Using the spin of an open shell in a 2-RDM bound: 5 electrons in 6 orbitals of the radical C=C=[SiH] with its H4–C1–C2–Si dihedral at 160°

The radical C₂H₃Si (SMILES C=C=[SiH], with its heavy atoms numbered from the left), turned about its C1–C2 bond so that the dihedral H4–C1–C2–Si is 160° (from 175°). Bond lengths in Å: C1–C2 1.31; C2–Si 1.78. We keep 5 electrons in 6 localized ROHF/cc-pVDZ orbitals of the doublet, and freeze the other 24. Filled in the mean field: 1 = σ(C2–Si), 2 = π(C1–C2). Half filled: 3 = p(C2). Empty: 4 = p(Si), 5 = π*(C1–C2), 6 = σ*(C2–Si).

H = Σ h_pq E_pq + ½ Σ (pq|rs)(E_pq E_rs − δ_qr E_ps), where E_pq = a_p†a_q + b_p†b_q, and a and b annihilate up and down electrons. Our bounds are for this finite model, defined by these rounded integrals, with h_pq = h_qp, (pq|rs) = (qp|rs) = (rs|pq) and all others zero. Repulsion integrals under 12 were replaced by their mean field. All energies are in millihartree.
h11 = −2488, h22 = −1936, h33 = −1927, h44 = −1275, h55 = −1681, h66 = −1389, h12 = −15, h13 = −20, h14 = −42, h16 = −334, h23 = 44, h24 = 109, h25 = 307, h34 = −110, h35 = 54, h36 = 108, h45 = 3, h46 = 14, h56 = −17
(11|11) = 639, (11|22) = 380, (11|33) = 452, (11|44) = 325, (11|55) = 404, (11|66) = 475, (22|22) = 432, (22|33) = 376, (22|44) = 234, (22|55) = 453, (22|66) = 309, (33|33) = 457, (33|44) = 265, (33|55) = 396, (33|66) = 362, (44|44) = 361, (44|55) = 229, (44|66) = 331, (55|55) = 507, (55|66) = 321, (66|66) = 424
(12|12) = 30, (13|13) = 55, (15|15) = 38, (16|16) = 93, (23|23) = 17, (24|24) = 20, (25|25) = 126, (34|34) = 17, (35|35) = 19, (36|36) = 26, (46|46) = 24, (56|56) = 14
(11|16) = 109, (11|23) = −19, (11|24) = −14, (11|25) = −123, (11|34) = 27, (11|35) = −18, (11|36) = −21, (11|45) = 22, (22|14) = 13, (22|16) = 71, (22|24) = −47, (22|25) = −12, (22|34) = 28, (22|36) = −33, (33|13) = 20, (33|14) = 16, (33|16) = 88, (33|24) = −33, (33|25) = −80, (33|34) = 43, (33|35) = −16, (33|36) = −32, (33|45) = 18, (44|13) = −13, (44|16) = −18, (44|23) = −14, (44|24) = 25, (44|25) = −42, (44|34) = −14, (44|36) = 12, (55|14) = 15, (55|16) = 91, (55|23) = 14, (55|24) = −55, (55|34) = 33, (55|36) = −36, (66|13) = −25, (66|16) = 53, (66|23) = −15, (66|25) = −86, (66|35) = −15, (66|45) = 18
(12|15) = −31, (12|46) = −13, (12|56) = −15, (13|36) = 12, (15|56) = 19, (16|24) = −25, (16|25) = −41, (16|34) = 24, (16|36) = −25, (23|25) = 18, (24|34) = −13, (24|36) = 12, (25|34) = −13, (25|35) = 21, (25|45) = −27

How cheaply can we narrow the window on the energy E of the lowest doublet, and how much comes from its spin alone? The variational 2-RDM (two-electron reduced density matrix) lower bound, or bootstrap, is a semidefinite program. Its unknowns are the one- and two-body moments (expectation values), and it minimizes ⟨H⟩ under conditions that the true state meets. The moments that it finds, the minimizer, need not be those of any state. They can be taken real, and averaged over spin rotations. For an open shell, averaging over rotations makes the program smaller but the bound weaker. We start with the sum rules ⟨N⟩ = 5, ⟨E_pq N⟩ = 5⟨E_pq⟩ and ⟨S²⟩ = ¾, and with ⟨O†O⟩ ≥ 0 for every O that removes two electrons (the P condition), adds two (Q) or moves one (G). Our plan from the start is to take the state with Sz = S in place of the average over rotations. In the first step we compare that with some cheap conditions, and then we set a target for the gap. At each later step we try further conditions, going on to larger ones, up to a limit, if none gains much. We shortlist them by their results, and from that list keep the cheapest that meets the target, or else the cheapest that gains at least nine tenths as much as the best.

For orbital 1, say, α1 = a1†a1, β1 = b1†b1, α1′ = 1 − α1, n1 = E11, m1 = 2 − n1, q1 = n1 − 1, S1 is its spin, and z1, s1 and d1 project on zero, single and double occupation. A configuration lists the number of electrons in each orbital. The upper bound comes from a trial state, here the lowest doublet eigenvector, at −6699.137. Its main configurations, with their weights rounded down, are 221000 95.1%, 201020 2.7%, 021002 0.29%, 111011 0.24%, 220100 0.19%, 210020 0.17%. Numbers are computed in floating point unless they are called proved. Proved bounds are rounded outwards. Unproved energies and gains can be off by 1 in their last digit, as we round them so that they add up. Working uses the printed numbers, an expectation value given without working uses the unrounded moments, and a 0 may be a small number rounded.

Step 1. P, Q and G give −6704.099, which leaves a gap of 4.962. We show a few of the moments, rounded, in units of 10⁻⁴. We mostly pick ones that differ a lot from the trial state's, or that a test below depends on.
moment | meaning | trial state | minimizer
d6 | σ*(C2–Si) doubly occupied | 36 | 55
q3 | excess electrons in p(C2) | −44 | −119
z1 | σ(C2–Si) empty | 36 | 75
S2·S3 | spin correlation of π(C1–C2) and p(C2) | 0 | 65
S3·S5 | spin correlation of p(C2) and π*(C1–C2) | 1 | 6
E61 | an electron from σ(C2–Si) to σ*(C2–Si) | −25 | −24
E51² | a pair from σ(C2–Si) to π*(C1–C2) | −423 | −976
Against the trial state, the minimizer changes the terms of H that move no electrons by +6.94. Among the others, it saves most on moving a pair from σ(C2–Si) to π*(C1–C2) (−2.10), then an electron from σ(C2–Si) to σ*(C2–Si) (−2.02), then two electrons from σ(C2–Si) and π(C1–C2) to π*(C1–C2) and σ*(C2–Si) (−1.47).

In this step we search separately for inequalities that involve the total spin, and reserve up to two numbered tests for them, even if other kinds of test promise more. To find the other numbered tests, we scan thousands of simple inequalities and equations at the minimizer, and pick a few that it breaks, favouring short ones with a large estimated gain. For contrast, we sometimes add one that it meets.

(1) While p(C2) holds one electron, the other orbitals have spin 0 or 1, to make ½ in all. Then S3·S = ½(S² + S3² − (S − S3)²) is ¾ or −¼. So S3·S ≤ ¾ s3.
⟨S3·S⟩ = ⟨¾ s3 + S1·S3 + S2·S3 + S3·S4 + S3·S5 + S3·S6⟩ = ¾(9813) + (−17) + 65 + (−1) + 6 + (−23) ≈ 7390
⟨¾ s3 − S3·S⟩ = ¾(9813) − 7390 ≈ −30, which is impossible. The trial state gives 4.8.

(2) Let T = S1 + S3 + S6, the spin of σ(C2–Si), p(C2) and σ*(C2–Si), and R = S − T. They must couple to spin ½, so T·S = ½(S² + T² − R²) is 0 if T² = 0, and otherwise has these ranges: T² = ¾, −¼ to ¾; T² = 2, −½ to 1; T² = 15/4, −¾ to 5/4. So T² − T·S ≥ 0.
⟨T·R⟩ = ⟨S1·S2 + S1·S4 + S1·S5 + S2·S3 + S3·S4 + S3·S5 + S2·S6 + S4·S6 + S5·S6⟩ = −2 + (−3) + 4 + 65 + (−1) + 6 + 0 + 3 + (−4) = 68
With T·S = T² + T·R, ⟨T² − T·S⟩ = ⟨−T·R⟩ = −68, which is impossible. The trial state gives 1.7.

(3) An odd number of electrons in p(C2) leaves a net spin. With Y = q3 and T = 2 S1 + S3 + 2 S6, Y + 2Tz is odd, so its square is at least 1, and averaging over rotations gives 3Y² + 4T² ≥ 3.
⟨Y²⟩ = ⟨1 − s3⟩ = 10000 − 9813 = 187
⟨T²⟩ = ⟨3 s1 + ¾ s3 + 3 s6 + 4 S1·S3 + 8 S1·S6 + 4 S3·S6⟩ = 3(41) + ¾(9813) + 3(72) + 4(−17) + 8(−37) + 4(−23) ≈ 7243
⟨3Y² + 4T² − 3⟩ = 3(187) + 4(7243) − 30000 = −467, which is impossible. The trial state gives 223.

Erdahl's T2 condition is ⟨O†O + OO†⟩ ≥ 0 for any sum O of products of a creator followed by two annihilators. The three-body terms cancel. T2′ extends T2 by letting each of its two squares add its own single annihilators, on any of the same orbitals, to O. Three sets in braces give the orbitals for each of O's three factors. Doublet or quartet limits O to that spin. We can ask that a few orbitals have a positive reduced density matrix, with only the electron numbers and spins that the other orbitals can complete. Its higher moments are new unknowns, shared with any other condition on those orbitals.
A condition's cost is its number of Lagrange multipliers: one for an equation or inequality, and r(r + 1)/2 for each spin block with r rows, which makes 2034 for P, Q and G. Its least eigenvalue is that of its matrix at the current minimizer, in the moments' units, with a row for each distinct product of operators. Its gain is the rise in the bound when we add it and solve again. A density matrix has a row for each allowed state. Higher moments are chosen to make the least eigenvalue as large as possible, even where kept conditions share them.
Instead of averaging over rotations, we can take the member |ψ⟩ of the multiplet with Sz = S. Its up and down moments are then separate unknowns, the sum rules say that N↑ − 3, N↓ − 2 and S₊ = Σ a_p†b_p annihilate it, and each block has one change in Sz instead of one spin.
To search for good orbitals for a type of condition, we estimate the gains of many choices, solve with up to three of the most promising, and list the best. Other candidates may just take the orbitals of a numbered test. In all we solve with 14 conditions, and list 10.
condition | cost | least eigenvalue | gain
(2) alone | 1 | – | 0.222
(1) for every choice of orbitals | 6 | – | 0.089
(2) for every choice of orbitals | 10 | – | 0.222
(3) for every choice of orbitals | 60 | – | 0.067
density matrix of {1,3,6} | 104 | −3.0 | 1.343
quartet T2 on {1,2,4,5,6}†{1,5,6}{2,5,6} | 465 | −36 | 0.980
density matrices of {1,2,3,6} and {1,3,5,6} | 1692 | −2.6 | 2.131
T2′ on {1,3,4,6}†{1,3}{1,2,6} | 1695 | −44 | 1.364
T2 on {1,2,3,4,6}†{1,6}{1,2,3} | 1865 | −45 | 1.398
P, Q and G for Sz = S | 5772 | – | 2.533
Taking Sz = S gains most in this table, but we put a low cap on the others' cost. Adding all of T1 instead, as defined below, would gain 3.045 at a cost of 2695. As planned, we take Sz = S from now on, and the gap falls to 2.429. We set a target of 0.3.

Step 2. The unit is now 10⁻⁵.
moment | meaning | trial state | minimizer
m1m2 | holes in σ(C2–Si) times holes in π(C1–C2) | 512 | 1391
m1n6 | holes in σ(C2–Si) times electrons in σ*(C2–Si) | 1922 | 2553
α3 − β3 | spin density of p(C2) | 98931 | 98418
α4 − β4 | spin density of p(Si) | 378 | 633
E51² | a pair from σ(C2–Si) to π*(C1–C2) | −4225 | −7985

(4) In a doublet, the spins of σ(C2–Si) and σ*(C2–Si) are correlated equally along every axis, since 3 S1z S6z − S1·S6 has spin 2, which can't couple ½ to ½.
⟨3 S1z S6z − S1·S6⟩ = ⟨−½ α1′α6 + ½ β1′α6 + ½ α1′β6 + a1†b6†b1a6 − ½ β1′β6⟩ = −½(767) + ½(569) + ½(442) + 232 − ½(774) = −33, which is impossible.

(5) W = 5 S1·S6 − 3 S1·S5 vanishes unless σ(C2–Si) has an unpaired electron. If only orbital 6 has one too, W ≥ −15/4, and if only 5 has, W ≥ −¾. If both have, W is ½ in the quartet and −4 or 3 in the doublets. So W ≥ −4 s1.
⟨4 s1 + 5 S1·S6 − 3 S1·S5⟩ = 4(555) + 5(−364) − 3(65) = 205, so it holds. The trial state gives 581.

T1 is like T2, but for products of three annihilators.
(6) This tests the amplitude for moving a pair from σ(C2–Si) to π*(C1–C2) with the T1 operators u = a1b1a6, v = a2b2a6 and w = a5b5a6, writing (u,v) for ⟨u†v + vu†⟩.
(u,u) = ⟨α1β1α6 + α1′β1′α6′⟩ = ⟨α6 + α1′β1′ − α1′α6 − β1′α6⟩ = 846 + 570 − 767 − 569 = 80
(v,v) = ⟨α2β2α6 + α2′β2′α6′⟩ = ⟨α6 + α2′β2′ − α2′α6 − β2′α6⟩ = 846 + 3287 − 325 − 316 = 3492
(w,w) = ⟨α5β5α6 + α5′β5′α6′⟩ = ⟨1 − α5 − β5 − α6 + α5β5 + α5α6 + β5α6⟩ = 100000 − 3607 − 3351 − 846 + 3203 + 395 + 265 = 96059
(u,v) = ⟨a2†b2†b1a1⟩ = 533
(u,w) = ⟨a5†b5†b1a1⟩ = −3993
(v,w) = ⟨a5†b5†b2a2⟩ = −16474
For O = 14u + 3v + w, (O,O) = 196(80) + 9(3492) + 96059 + 84(533) + 28(−3993) + 6(−16474) = −22709, which is impossible. The trial state gives 17366.

Braces limit O to some orbitals. Spin-resolved P, Q and G count only the part of O|ψ⟩ whose spin equals its Sz = M ≥ 0. With O′ = [S₊, O] and O″ = [S₊, O′], its squared norm is ⟨O†O⟩ − ⟨O′†O′⟩/(2M + 2) + ⟨O″†O″⟩/(2(2M + 2)(2M + 3)). The quadrupole sum rules say that all two-body operators of spin 2 have zero expectation in a doublet. The Brillouin conditions are ⟨[H, E_pq]⟩ = 0, which holds in any eigenstate.
We solve with 21 conditions, and list 12. From a long list like this one we also drop some at random, but never the best of all.
condition | cost | least eigenvalue | gain
Brillouin conditions | 15 | – | 0.000
quadrupole sum rules | 120 | – | 0.183
T1 on {6}{1,2,5}{1,2,5} | 168 | −138 | 0.208
density matrix of {1,5,6} | 218 | – | 0.315
T2 on {1,2,5}†{6}{1,2} | 384 | −118 | 0.089
T1 on {1,2,5,6} | 620 | −166 | 0.398
spin-resolved P | 786 | −50 | 0.043
spin-resolved Q | 786 | −64 | 0.016
T1 on {1,2,4,5,6} | 2660 | −311 | 0.915
spin-resolved G | 3294 | −125 | 0.326
T2 on {1,2,4,5,6}†{1,6}{1,5,6} | 3320 | −252 | 0.395
T1 on {1,2}{1,2,5,6}{2,3,4,5,6} | 3402 | −236 | 1.029
Nothing comes from the Brillouin conditions, since P, Q and G are the same in any orbitals, so that no rotation of the minimizer can lower its energy. We keep T1 on {1,2}{1,2,5,6}{2,3,4,5,6}, and the gap falls to 1.400.

Step 3. The unit is now 10⁻⁴.
moment | meaning | trial state | minimizer
n4 | electrons in p(Si) | 99 | 143
n4n5 | electrons in p(Si) times electrons in π*(C1–C2) | 24 | 74
α3 − β3 | spin density of p(C2) | 9893 | 9852
α4 − β4 | spin density of p(Si) | 38 | 58
E61E52 | electrons from σ(C2–Si) to σ*(C2–Si) and from π(C1–C2) to π*(C1–C2) | 965 | 1055

(7) In a doublet, the spins of σ(C2–Si) and p(C2) are correlated equally along every axis, since S1·S3 − 3 S1z S3z has spin 2, which can't couple ½ to ½.
⟨S1·S3 − 3 S1z S3z⟩ = ⟨½ α1′α3 − ½ β1′α3 − ½ α1′β3 − a1†b3†b1a3 + ½ β1′β3⟩ = ½(53) − ½(62) − ½(8) − 1 + ½(13) = −3, which is impossible.

We solve with 16 conditions, and list 12.
condition | cost | least eigenvalue | gain
Brillouin conditions | 15 | – | 0.004
T2 on {1,2} | 116 | 23 | 0.000
quadrupole sum rules | 120 | – | 0.100
spin-resolved Q | 786 | −1.1 | 0.005
spin-resolved P | 786 | −5.6 | 0.044
T2′ on {1,3,6} | 1896 | −3.6 | 0.056
T1 on {1,2,3,4,5} | 2660 | −20 | 0.287
T1 on {2,3,4,5,6} | 2660 | −18 | 0.187
T1 on {1,2,4,5,6} | 2660 | −15 | 0.209
spin-resolved G | 3294 | −6.9 | 0.146
all of T1 | 8610 | −24 | 0.793
T2′ on {2,3,4,5,6}†{4,5}{2,3,5} | 8840 | −12 | 0.090
We keep all of T1, and the gap falls to 0.607.

Step 4.
moment | meaning | trial state | minimizer
n4 | electrons in p(Si) | 99 | 124
s3 | p(C2) singly occupied | 9899 | 9879
α3 − β3 | spin density of p(C2) | 9893 | 9867
α4 − β4 | spin density of p(Si) | 38 | 54
E61E52 | electrons from σ(C2–Si) to σ*(C2–Si) and from π(C1–C2) to π*(C1–C2) | 965 | 1035
Against the trial state, the minimizer changes the terms of H that move no electrons by +1.54. Among the others, it saves most on moving two electrons from σ(C2–Si) and π(C1–C2) to π*(C1–C2) and σ*(C2–Si) (−0.57), then a pair from σ(C2–Si) to π*(C1–C2) (−0.25), then a pair from σ(C2–Si) to σ*(C2–Si) (−0.19).

(8) In a doublet, the spins of p(C2) and p(Si) are correlated equally along every axis, since S3·S4 − 3 S3z S4z has spin 2, which can't couple ½ to ½.
⟨S3·S4 − 3 S3z S4z⟩ = ⟨−½ α3α4 + ½ β3α4 + ½ α3β4 − a3†b4†b3a4 − ½ β3β4⟩ = −½(28) + ½(8) + ½(25) − 4 − ½(2) = −2.5, which is impossible.

A triangle inequality says that the probabilities of an occupation pattern on three spin orbitals and of its opposite have a nonnegative sum.
We solve with 14 conditions, and list 12.
condition | cost | least eigenvalue | gain
quadrupole sum rules | 120 | – | 0.049
density matrix of {1,3,6} | 218 | – | 0.030
spin-resolved Q | 786 | −0.02 | 0.000
spin-resolved P | 786 | −0.85 | 0.005
all triangle inequalities | 880 | 0.49 | 0.000
T1 on {1,2,3,4,5} | 2660 | 0.23 | 0.000
spin-resolved G | 3294 | −1.7 | 0.041
T2 on {1,2,5,6}†{1,2,5}{1,2,5,6} | 7740 | −2.4 | 0.011
T2 on {1,2,3,6} | 8432 | −1.6 | 0.035
T2 on {1,2,3,4,5,6}†{1,2,5,6}{1,2,5,6} | 18888 | −2.5 | 0.035
T2′ on {1,2,3,5,6} | 36960 | −7.2 | 0.172
T2′ on {1,2,3,4,5,6}†{1,2,4,5,6}{1,2,4,5,6} | 53166 | −8.6 | 0.370
The last addition has cut the gain of T1 on {1,2,3,4,5} from 0.287 to 0.000. We keep T2′ on {1,2,3,4,5,6}†{1,2,4,5,6}{1,2,4,5,6}, and the gap falls to 0.237.

That meets the target. All three spin-resolved conditions and the quadrupole sum rules, in place of our additions, would leave 1.963. Leaving out each addition in turn would lose 0.000, 0.065 and 0.370. So T1 on {1,2}{1,2,5,6}{2,3,4,5,6}, the costliest that the target can spare, could now be dropped, which would save 3402 and leave a gap of 0.237. For comparison, P, Q and G for Sz = S would leave 0.607 with all of T1 at a cost of 8610, or 0.041 with all of T2′ at a cost of 109632.

For the conditions that we kept, the Lagrange multipliers write H as a constant plus terms with nonnegative expectation values (a sum-of-squares certificate, too long to print). Rounding them and the trial state, checking in exact arithmetic and rounding the result outwards proves −6699.375 ≤ E ≤ −6699.137.
Evaluating the certificate in the trial state shows where the remaining gap is, rounded so as to add up: 0.023 in P, 0.065 in G, 0.042 in all of T1 and 0.107 in T2′ on {1,2,3,4,5,6}†{1,2,4,5,6}{1,2,4,5,6}. The other conditions have under 0.001 each.